Onsager's bound for 55 ions in an anisotropic harmonic trap

55 classical point ions move in three dimensions: 25 of kind A (charge q = 1), 15 of kind B (charge q = 3) and 15 of kind C (charge q = 4). A pair at distance r has the energy qq′/r, and the trap gives each particle q(x² + y² + 16z²)/2. Enclose the lowest energy E₀.

Bounds are rounded outwards (lower ones down, upper ones up), and the balanced spring constants down. Gaps come from the printed bounds.

Onsager's idea is to smear each charge over a ball of radius a. By Newton's theorem that can only lower the repulsions, and it adds the self-energy 3q²/(5a). The result is a charged fluid, whose energy is convex in its density, so it can't lie below the fluid's equilibrium.

The fluid. A uniform ellipsoid with charge Q = 130 cancels the trap if its semi-axes have the product 3Q/18 = 65/3 and its depolarizing factors are 1/18, 1/18 and 8/9. The semi-axes X, Y, Z = 6.5306, 6.5306, 0.50803 balance spring constants of 0.99999, 0.99999, 15.99986, just below the true ones, which keeps the bound valid. Its energy is 0.9Q² R_F(X², Y², Z²) = 15210 × 0.229300 ≈ 3487.65, with Carlson's elliptic integral.

Smearing also raises a particle's trap energy by (9/5)qa². The two costs are least at a³ = (1/6)q, when the ball has the fluid's density, and then total 0.9q²/a. The table uses the unrounded a.
kind | a | cost each | cost in all
A | 0.5503 | 1.63541 | 40.89
B | 0.7937 | 10.20536 | 153.08
C | 0.8736 | 16.48389 | 247.26
Subtracting 441.23 gives E₀ ≥ 3046.4.

The best of 300 numerical descents gives 3046.4 ≤ E₀ ≤ 3080.7. Smearing adds 16.34 to each of its second moments Σqx², which the table compares with the fluid's.
axis | fluid's edge | farthest particle | fluid's moment | crystal's | smeared crystal's
x | 6.53 | 5.51 | 1109 | 1026 | 1042
y | 6.53 | 5.62 | 1109 | 1028 | 1044
z | 0.51 | 0.00 | 6.710 | 0 | 16.34

Overlapping balls account for under 0.1% of the gap (uncertified, from unrounded values): 4 AA pairs within 1.10, the closest at 1.03 (under 0.1%); 1 AB pair within 1.34, the closest at 1.34 (under 0.1%); 4 BC pairs within 1.67, the closest at 1.60 (under 0.1%) and 6 CC pairs within 1.75, the closest at 1.68 (under 0.1%). The rest is the smeared crystal's energy above the fluid's. Relative to the correlation energy, 407.0, by which the crystal undercuts the 3487.65 of the fluid, the gap is 8.4%. Other shapes, each at its best size, do no better:
smearing | lower bound | gap
hollow spheres | 3024.3 | 14%
Gaussian clouds | 3031.4 | 12%
balls of one radius, 0.8 | 3037.8 | 11%

By the virial theorem the trap holds a third of E₀, so in any ground state its energy is between 1015.4 and 1026.9.